The vorticity at which a superconducting disc nucleates in a uniform field

The linearized Ginzburg–Landau operator H = (−i∇ − A)² − 16r² acts on the continuum disc r < 1, with ∂ψ/∂r = −½ψ at r = 1. The field is B = 8, so A_φ = 4r. Which angular factor e^(imφ) has the lowest level E, and what is E?

Bounds are rounded outwards (lower ones down, upper ones up). Gaps come from the printed numbers.

The enclosed flux is Φ = 4r² quanta, and sector m has the potential (m − Φ)²/r² − 16r². Since 0 ≤ Φ ≤ 4, any m < 0 or m > 4 has a higher potential everywhere than the nearer of those two, and can't be lowest. Put x = r² and write the radial function as r^|m| f(x). For f > 0 obeying the boundary conditions, a sector's lowest level lies within the range of Hf/f (Barta). When its numerator and denominator are expanded in x^j(1 − x)^(n − j), with n the larger degree, Hf/f is a weighted mean of the ratios of their coefficients. Numerical solutions suggest separating the sectors at −4.7.

m = 2: Hf = −4x f″ − 12f′ − 16f, with f′(1) = −(5/4)f(1).
  f = 34 − 30x + 9x² − x³, f′ = −30 + 18x − 3x²,
  Hf/f = (−184 + 192x − 84x² + 16x³)/(34 − 30x + 9x² − x³).
The ratios are −184/34 ≈ −5.41, −360/72 ≈ −5.00, −252/51 ≈ −4.94, −60/12 ≈ −5.00, all below −4.7.

m = 0: Hf = −4x f″ − 4f′, with f′(1) = −(1/4)f(1).
  f = 5 − x, f′ = −1,
  Hf/f = 4/(5 − x).
The ratios are 4/5 ≈ 0.80, 4/4 ≈ 1.00, all above −4.7.

m = 1: Hf = −4x f″ − 8f′ − 8f, with f′(1) = −(3/4)f(1).
  f = 7 − 3x, f′ = −3,
  Hf/f = (−32 + 24x)/(7 − 3x).
The ratios are −32/7 ≈ −4.57, −8/4 ≈ −2.00, all above −4.7.

m = 3: Hf = −4x f″ − 16f′ − 24f, with f′(1) = −(7/4)f(1).
  f = 51 − 63x + 31x² − 8x³ + x⁴, f′ = −63 + 62x − 24x² + 4x³,
  Hf/f = (−216 + 272x − 168x² + 80x³ − 24x⁴)/(51 − 63x + 31x² − 8x³ + x⁴).
The ratios are −216/51 ≈ −4.24, −592/141 ≈ −4.20, −648/148 ≈ −4.38, −304/69 ≈ −4.41, −56/12 ≈ −4.67, all above −4.7.

m = 4: Hf = −4x f″ − 20f′ − 32f, with f′(1) = −(9/4)f(1).
  f = 23 − 32x + 16x² − 3x³, f′ = −32 + 32x − 9x²,
  Hf/f = (−96 + 256x − 260x² + 96x³)/(23 − 32x + 16x² − 3x³).
The ratios are −96/23 ≈ −4.17, −32/37 ≈ −0.86, −36/21 ≈ −1.71, −4/4 ≈ −1.00, all above −4.7.

So the ground state has m = 2. Polynomials fitted to flatten Hf/f about the numerical energies, checked exactly, for it and for m = 3, which lies about 0.611 higher:
degree | E ≥ | E ≤ | m = 3 level ≥ | ≤ | E's gap/splitting | seconds
3 | −5.065 | −5.013 | −4.57 | −4.29 | 0.085 | 0.01
4 | −5.0397 | −5.0381 | −4.434 | −4.421 | 0.0026 | 0.02
6 | −5.03890889 | −5.03890844 | −4.4277560 | −4.4277467 | 7.4e-7 | 0.02

The candidate sectors' lowest levels are about 0.885 (m = 0), −3.309 (m = 1), −5.039 (m = 2), −4.428 (m = 3) and −1.539 (m = 4).

The lowest sector as B is scaled:
factor | m | lower | upper
0.3 | 0 | −6.8140 | −6.8139
0.55 | 1 | −6.5283 | −6.5282
0.85 | 2 | −5.5693 | −5.5692
1 | 2 | −5.0390 | −5.0389
1.1 | 3 | −4.4908 | −4.4907